Building the Kantorovich potential of three electrons on 10 sites of a face-centred cubic lattice

A finite lattice model has three electrons, at most one per site. With coordinates in units of 1/√2, the sites are A (2,2,0), B (1,3,0), C (2,1,1), D (1,2,1), E (0,3,1), F (2,3,1), G (1,4,1), H (2,0,2), J (4,0,2), K (3,1,2). The Coulomb pair energy 120/r is rounded to w = 120, 85, 69, 60, 54, 49, 45, 40, 36, 33 at squared distances r² = 1, 2, 3, 4, 5, 6, 7, 9, 11, 13. The mean occupations are ρ = A 0.3, B 0.3, C 0.2, D 0.3, E 0.2, F 0.95, G 0.3, H 0.15, J 0.15, K 0.15. A plan is a mixture of configurations (lists of occupied sites) with these means, and V is the least mean repulsion of any plan. No quantum state with these occupations has less.

The pair energies are
    B   C   D   E   F   G   H  J   K
A 120 120 120  69 120  69  60 49  69
B      69 120 120 120 120  45 36  49
C         120  60  85  54 120 69 120
D             120 120  85  69 45  69
E                  85 120  45 33  45
F                     120  54 45  69
G                          40 33  45
H                             85 120
J                                120

Given any potential u on the sites, call a configuration's repulsion minus its sum of u its net energy. If c is the lowest of the 120 net energies, averaging gives V ≥ c + Σ u_i ρ_i. Start from the Hartree potential Σ_{j≠i} w_ij ρ_j, rounded: u = A 271, B 279, C 248, D 287, E 240, F 203, G 249, H 179, J 143, K 204. The lowest are AGK, DGK, with c = 183 − 271 − 249 − 204 = −541, so V ≥ −541 + 695.15 = 154.15.

If every lowest configuration has at most k electrons in a set S, but ρ(S) > k, raising u on S by δ gains δ(ρ(S) − k), until a fuller configuration ties. Each step scans many sets for an S with a large gain. It lists the configurations that are lowest, then one that ties with them soonest and its present net energy. A site written twice counts double, and is raised by 2δ.
1. S = F has ρ = 0.95 but gets none from AGK, DGK. CEF has 1 there, at 230 − 248 − 240 − 203 = −461, so δ = 80. Now u = (271, 279, 248, 287, 240, 283, 249, 179, 143, 204), c = −541, V ≥ 230.15.
2. S = AFJ has ρ = 1.4 but gets at most 1 from AGK, CEF, DGK. AEF has 2 there, at 274 − 271 − 240 − 283 = −520, so δ = 21. Now u = (292, 279, 248, 287, 240, 304, 249, 179, 164, 204), c = −562, V ≥ 238.55.
3. S = DFH has ρ = 1.4 but gets at most 1 from AEF, AGK, CEF. DFJ has 2 there, at 210 − 287 − 304 − 164 = −545, so δ = 17. Now u = (292, 279, 248, 304, 240, 321, 249, 196, 164, 204), c = −579, V ≥ 245.35.
4. S = FG has ρ = 1.25 but gets 1 from AEF, CEF, DFJ. CFG has 2 there, at 259 − 248 − 321 − 249 = −559, so δ = 20. Now u = (292, 279, 248, 304, 240, 341, 269, 196, 164, 204), c = −599, V ≥ 250.35.
5. S = BDEGK has ρ = 1.25 but gets 1 from AEF, CEF, CFG, DFJ. ADG has 2 there, at 274 − 292 − 304 − 269 = −591, so δ = 8. Now u = (292, 287, 248, 312, 248, 341, 277, 196, 164, 212), c = −607, V ≥ 252.35.
6. S = ABFGJK has ρ = 2.15 but gets at most 2 from ADG, AEF, CEF, CFG, DFJ, DFK. BFK has 3 there, at 238 − 287 − 341 − 212 = −602, so δ = 5. Now u = (297, 292, 248, 312, 248, 346, 282, 196, 169, 217), c = −617, V ≥ 253.1.
7. S = ABCDFH has ρ = 2.2 but gets 2 from ADG, AEF, BFK, CFG, DFJ, DFK. BFH has 3 there, at 219 − 292 − 346 − 196 = −615, so δ = 2. Now u = (299, 294, 250, 314, 248, 348, 282, 198, 169, 217), c = −621, V ≥ 253.5.
8. S = ABCDF has ρ = 2.05 but gets 2 from ADG, AEF, BFH, BFK, CFG, DFJ, DFK. BCF has 3 there, at 274 − 294 − 250 − 348 = −618, so δ = 3. Now u = (302, 297, 253, 317, 248, 351, 282, 198, 169, 217), c = −627, V ≥ 253.65.
9. S = BDEFG has ρ = 2.05 but gets 2 from ADG, AEF, BCF, BFH, BFK, CFG, DFJ, DFK. DFG has 3 there, at 325 − 317 − 351 − 282 = −625, so δ = 2. Now u = (302, 299, 253, 319, 250, 353, 284, 198, 169, 217), c = −631, V ≥ 253.75.
10. S = AABCDFFGHJK has ρ = 4.05 but gets 4 from ADG, AEF, BCF, BFH, BFK, CFG, DFG, DFJ, DFK. AFG has 5 there, at 309 − 302 − 353 − 284 = −630, so δ = 1. Now u = (304, 300, 254, 320, 250, 355, 285, 199, 170, 218), c = −635, V ≥ 253.8.

The lowest configurations can now be mixed into ρ, and such a plan attains the bound:
probability | configuration | repulsion | sum of u
0.2 | AEF | 69 + 120 + 85 = 274 | 909
0.15 | BFH | 120 + 45 + 54 = 219 | 854
0.15 | CFG | 85 + 54 + 120 = 259 | 894
0.15 | DFJ | 120 + 45 + 45 = 210 | 845
0.1 | BFK | 120 + 49 + 69 = 238 | 873
0.05 | ADG | 120 + 69 + 85 = 274 | 909
0.05 | AFG | 120 + 69 + 120 = 309 | 944
0.05 | BCF | 69 + 120 + 85 = 274 | 909
0.05 | DFG | 120 + 85 + 120 = 325 | 960
0.05 | DFK | 120 + 69 + 69 = 258 | 893
Hence V = 0.2·274 + 0.15·219 + 0.15·259 + 0.15·210 + 0.1·238 + 0.05·274 + 0.05·309 + 0.05·274 + 0.05·325 + 0.05·258 = 253.8, which is 93.9 below the mean field, Σ_{i<j} w_ij ρ_i ρ_j ≈ 347.7. Relative to that 93.9, the gap was 106% initially, 16% after step 2, 1.5% after step 5, 0.16% after step 8 and 0.053% after step 9.

Since c doesn't depend on ρ, the same u is a tangent bound for every other density:
charge moved | tangent bound | exact | an optimal plan
0.05 from C to J | 253.8 − 0.05·84 = 249.6 | 249.6 | 0.2 AEF + 0.2 DFJ + 0.15 BFH + 0.15 BFK + 0.15 CFG + 0.05 ADG + 0.05 AFG + 0.05 DFG
0.1 from J to C | 253.8 + 0.1·84 = 262.2 | 262.2 | 0.2 AEF + 0.15 BCF + 0.15 BFH + 0.15 CFG + 0.15 DFK + 0.05 ADG + 0.05 AFG + 0.05 DFG + 0.05 DFJ
0.2 from B to G | 253.8 − 0.2·15 = 250.8 | 252.3 | 0.2 AEF + 0.2 CFG + 0.15 DFJ + 0.15 FGH + 0.1 BFK + 0.05 ADG + 0.05 AFG + 0.05 DFG + 0.05 DFK
0.2 from C to E | 253.8 − 0.2·4 = 253 | 256.3 | 0.3 AEF + 0.25 DFG + 0.15 BFH + 0.15 BFJ + 0.1 EFK + 0.05 DGK